A triangle in the magnetic field B = 1.5

The vertices are (0, 0), (7, 0) and (3, 4). Bound the lowest eigenvalue λ₁ of the continuum (−i∇ − A)², with curl A = B and hard walls.

Bounds, including that on |A|, are rounded outwards (lower ones down, upper ones up). Percentages come from the printed bounds.

The flux is 1.5×14/2π = 3.34 quanta. Take A = B(−0.6y + 0.8, 0.4x − 1.4).

corner | A/B | squared
(0, 0) | (0.8, −1.4) | 2.6
(7, 0) | (0.8, 1.4) | 2.6
(3, 4) | (−1.6, −0.2) | 2.6

So |A| ≤ 1.62B, and by the triangle inequality no √λₙ moves faster than 1.62 per unit of B. If the bound so carried for level n exceeds Ritz value n − 1, Lehmann–Goerisch restores tight lower bounds below n. Each step thus spends at least one level. At B = 0, where Lehmann–Goerisch starts the chain from Liu's bound on a higher level, 1.7074 ≤ λ₁ ≤ 1.7075. Each row carries one bound to the next field, checks it against the Ritz value below it, and encloses λ₁ there.

at the old B | new B | carried bound | Ritz | λ₁
λ₂₈ ≥ 31.21 | 0.01 | (√31.21 − 0.0162)² ≥ 31.02 | λ₂₇ ≤ 30.34 | 1.707 to 1.708
λ₂₇ ≥ 29.39 | 0.02 | (√29.39 − 0.0162)² ≥ 29.21 | λ₂₆ ≤ 28.80 | 1.707 to 1.708
λ₂₄ ≥ 26.75 | 0.03 | (√26.75 − 0.0162)² ≥ 26.58 | λ₂₃ ≤ 26.30 | 1.707 to 1.708
λ₂₁ ≥ 24.21 | 0.04 | (√24.21 − 0.0162)² ≥ 24.05 | λ₂₀ ≤ 23.19 | 1.707 to 1.708
λ₂₀ ≥ 22.97 | 0.05 | (√22.97 − 0.0162)² ≥ 22.81 | λ₁₉ ≤ 22.34 | 1.707 to 1.708
λ₁₉ ≥ 22.15 | 0.11 | (√22.15 − 0.0972)² ≥ 21.24 | λ₁₈ ≤ 20.87 | 1.709 to 1.710
λ₁₈ ≥ 20.66 | 0.12 | (√20.66 − 0.0162)² ≥ 20.51 | λ₁₇ ≤ 20.12 | 1.710 to 1.711
λ₁₇ ≥ 19.73 | 0.15 | (√19.73 − 0.0486)² ≥ 19.30 | λ₁₆ ≤ 19.02 | 1.711 to 1.712
λ₁₆ ≥ 18.84 | 0.17 | (√18.84 − 0.0324)² ≥ 18.55 | λ₁₅ ≤ 18.19 | 1.712 to 1.713
λ₁₅ ≥ 18.04 | 0.21 | (√18.04 − 0.0648)² ≥ 17.49 | λ₁₄ ≤ 17.32 | 1.715 to 1.716
λ₁₄ ≥ 17.22 | 0.28 | (√17.22 − 0.1134)² ≥ 16.29 | λ₁₃ ≤ 16.02 | 1.721 to 1.722
λ₁₃ ≥ 15.92 | 0.38 | (√15.92 − 0.162)² ≥ 14.65 | λ₁₂ ≤ 14.48 | 1.734 to 1.735
λ₁₂ ≥ 14.40 | 0.43 | (√14.40 − 0.081)² ≥ 13.79 | λ₁₁ ≤ 13.68 | 1.741 to 1.742
λ₁₁ ≥ 13.56 | 0.47 | (√13.56 − 0.0648)² ≥ 13.08 | λ₁₀ ≤ 12.95 | 1.748 to 1.749
λ₁₀ ≥ 12.89 | 0.56 | (√12.89 − 0.1458)² ≥ 11.86 | λ₉ ≤ 11.72 | 1.764 to 1.765
λ₉ ≥ 11.66 | 0.68 | (√11.66 − 0.1944)² ≥ 10.37 | λ₈ ≤ 10.28 | 1.792 to 1.793
λ₈ ≥ 10.25 | 0.74 | (√10.25 − 0.0972)² ≥ 9.637 | λ₇ ≤ 9.528 | 1.807 to 1.808
λ₇ ≥ 9.519 | 0.86 | (√9.519 − 0.1944)² ≥ 8.357 | λ₆ ≤ 8.278 | 1.842 to 1.843
λ₆ ≥ 8.266 | 1.01 | (√8.266 − 0.243)² ≥ 6.927 | λ₅ ≤ 6.852 | 1.892 to 1.893
λ₅ ≥ 6.846 | 1.09 | (√6.846 − 0.1296)² ≥ 6.184 | λ₄ ≤ 6.094 | 1.922 to 1.923
λ₄ ≥ 6.091 | 1.28 | (√6.091 − 0.3078)² ≥ 4.666 | λ₃ ≤ 4.602 | 2.001 to 2.002
λ₃ ≥ 4.600 | 1.48 | (√4.600 − 0.324)² ≥ 3.315 | λ₂ ≤ 3.259 | 2.097 to 2.098
λ₂ ≥ 3.258 | 1.5 | (√3.258 − 0.0324)² ≥ 3.142 | λ₁ ≤ 2.108 | 2.10759 to 2.10761

After 23 steps with 526 quintic functions (5.6 s), 2.10759 ≤ λ₁ ≤ 2.10761, a width of 0.0050% of the magnetic shift, which is about 2.10761 − 1.7074 = 0.40021. The Landau bound λ₁ ≥ B reaches 71% of λ₁, and the diamagnetic bound, which is the field-free 1.7074, reaches 81%. Uncertified, the field-free state has the position covariance C ≈ [0.513, −0.016; −0.016, 0.334], so its shift B² det C/tr C ≈ 0.454 in the best linear gauge is 1.13 times the true one.